Pairing of 78 active electrons in shells of a spherical metal cluster: quasi-spin bounds

Above nine frozen levels, the model keeps six levels (3s, 2f, 1i, 3p, 1j, 2g) at ε = 0, 2, 2.2, 3, 4.7, 4.8 (in model units), with room for 1, 7, 13, 3, 15, 9 time-reversed pairs. Of the 78 electrons, one in 1i and one in 2g stay unpaired (seniority 2), and their fixed energy 7 is left out. With p_j pairs in level j, and S₊ = Σ S_j₊ creating a pair in any state,
H = 4 p₂ + 4.4 p₃ + 6 p₄ + 9.4 p₅ + 9.6 p₆ − G S₊S₋, G = 0.05.
Bound the lowest energy E in this sector.

Bounds are rounded outwards (lower ones down, upper ones up), and the terms that go into them to the safe side. Gaps come from the printed numbers, unless stated otherwise.

Blocking leaves Ω = 1, 7, 12, 3, 15, 8 places for 38 pairs. The levels are quasi-spins 1/2, 7/2, 6, 3/2, 15/2, 4, with S_j₊S_j₋ = p_j(Ω_j − p_j + 1). The Fermi sea p = (1, 7, 12, 3, 15, 0) gives E ≤ 239.8 − 0.05·(1·1 + 7·1 + 12·1 + 3·1 + 15·1) = 237.9. The total quasi-spin is ≤ 23, so its Casimir gives S₊S₋ ≤ 38·9 = 342 and E ≥ 239.8 − 0.05·342 = 222.7. The state φ that attains 342 fills each level to 19/23, and has energy (19/23)·316.6 − 17.1 ≤ 244.44.

Schur complement. The state φ draws 38 of 46 places without replacement, so its energy variance is (38·8/45)·[2515/46 − (316.6/46)²] ≤ 49.34. Orthogonal to φ the quasi-spin is ≤ 22, so S₊S₋ ≤ 37·8 and H ≥ 239.8 − 0.05·296 = 225. With φ's energy rounded down, the lower root of (244.439 − E)(225 − E) = 49.34 gives E ≥ 222.72.

Hole pairs as bosons. The full levels have Σ 2ε_jΩ_j = 316.6, and S₊S₋ = S₋S₊ + 30. Since Ω_j − p_j ≥ S_j₋S_j₊/Ω_j, Cauchy–Schwarz shows that each of the 8 missing pairs takes away at most z, for any z > 9.6 with G Σ Ω_j/(z − 2ε_j) ≤ 1. At z = 10.877 that sum is 0.05·(1/10.877 + 7/6.877 + 12/6.477 + 3/4.877 + 15/1.477 + 8/1.277) < 1, so E ≥ 316.6 − 1.5 − 8·10.877 ≥ 228.08.

Cauchy–Schwarz. Here the hole ordering S₊S₋ = S₋S₊ + 30 does better. With weights w = 0.005, 0.0574, 0.1053, 0.0366, 0.5015, 0.2942 of sum 1, S₋S₊ ≤ Σ S_j₋S_j₊/w_j, so H ≥ Σ f_j(p_j) − 1.5 with convex f_j:
f₁ = −(0.05/0.005)(p + 1)(1 − p), increments 10.00
f₂ = 4 p − (0.05/0.0574)(p + 1)(7 − p), increments −0.36, 1.39, 3.13, 4.87, 6.61, 8.36, 10.10
f₃ = 4.4 p − (0.05/0.1053)(p + 1)(12 − p), increments −0.35, 0.60, 1.55, 2.50, …, 10.10
f₄ = 6 p − (0.05/0.0366)(p + 1)(3 − p), increments 4.63, 7.37, 10.10
f₅ = 9.4 p − (0.05/0.5015)(p + 1)(15 − p), increments 8.10, 8.30, 8.50, 8.70, …, 10.90
f₆ = 9.6 p − (0.05/0.2942)(p + 1)(8 − p), increments 8.58, 8.92, 9.26, 9.60, 9.94, 10.28, 10.62, 10.96
The 38 smallest increments end at 10.10 (next: 10.10) and give p = (1, 7, 12, 2, 11, 5), so E ≥ 0 + 28 + 52.8 + 7.901 + 98.614 + 44.94 − 1.5 ≥ 230.75.

Barta. No off-diagonal element of H is positive, so E is at least the least local energy Hψ/ψ of any ψ > 0. With the amplitude Π x_j^p_j on each placement of the 38 pairs, Hψ/ψ = Σ 2ε_j p_j − G[38 + (Σ p_j/x_j)(Σ (Ω_j − p_j) x_j)]. For x = 1, 0.628, 0.591, 0.447, 0.135, 0.117, the five lowest of the 719 fillings p and the highest are
(1, 7, 12, 3, 15, 0): 239.8 − 0.05·(38 + 150.2736·0.936) ≥ 230.867
(1, 7, 12, 3, 14, 1): 240 − 0.05·(38 + 151.4132·0.954) ≥ 230.877
(1, 7, 12, 3, 13, 2): 240.2 − 0.05·(38 + 152.5528·0.972) ≥ 230.885
(1, 7, 12, 3, 12, 3): 240.4 − 0.05·(38 + 153.6924·0.99) ≥ 230.892
(1, 7, 12, 3, 7, 8): 241.4 − 0.05·(38 + 159.3904·1.08) ≥ 230.892
(0, 4, 12, 3, 15, 4): 266.2 − 0.05·(38 + 178.6846·3.352) ≥ 234.352
So E ≥ 230.867.

The projected BCS state (S₁₊ + 0.61 S₂₊ + 0.57 S₃₊ + 0.41 S₄₊ + 0.11 S₅₊ + 0.092 S₆₊)³⁸|blocked⟩/38! has a squared norm of about 1.36×10⁻³⁵, the t³⁸ coefficient of (1 + t) (1 + 0.3721 t)⁷ (1 + 0.3249 t)¹² (1 + 0.1681 t)³ (1 + 0.0121 t)¹⁵ (1 + 0.008464 t)⁸. It has ⟨p⟩ ≈ 0.995, 6.91, 11.8, 2.91, 10.5, 4.91 and, from unrounded values, Σ 2ε_j⟨p_j⟩ ≤ 242.52998 and ⟨S₊S₋⟩ ≥ 224.88932, so E ≤ 242.52998 − 0.05·224.88932 ≤ 231.2856. Barta's least and greatest local energies Hψ/ψ for a converged ψ > 0 (719 components, 40 ms) give 231.2810 ≤ E ≤ 231.2811, with ⟨p⟩ ≈ 0.995, 6.91, 11.8, 2.92, 10.4, 5.00. That upper bound is a gain of 6.6189 on the sea, of which this projected state misses 0.068%.

The column G = 0.05 gives the gap from each lower bound above to 231.2811, as a share of that gain. The other two use their own gains, and retuned, unrounded bounds.
method | G = 0.0125 | G = 0.05 | G = 0.2 | time
Casimir | 426% | 130% | 38% | <1 ms
Schur | 639% | 129% | 24% | <1 ms
bosons | 114% | 48% | 27% | 0.1 s
Cauchy–Schwarz | 14% | 8.0% | 10% | 0.2 s
Barta | 18% | 6.3% | 1.5% | 80 ms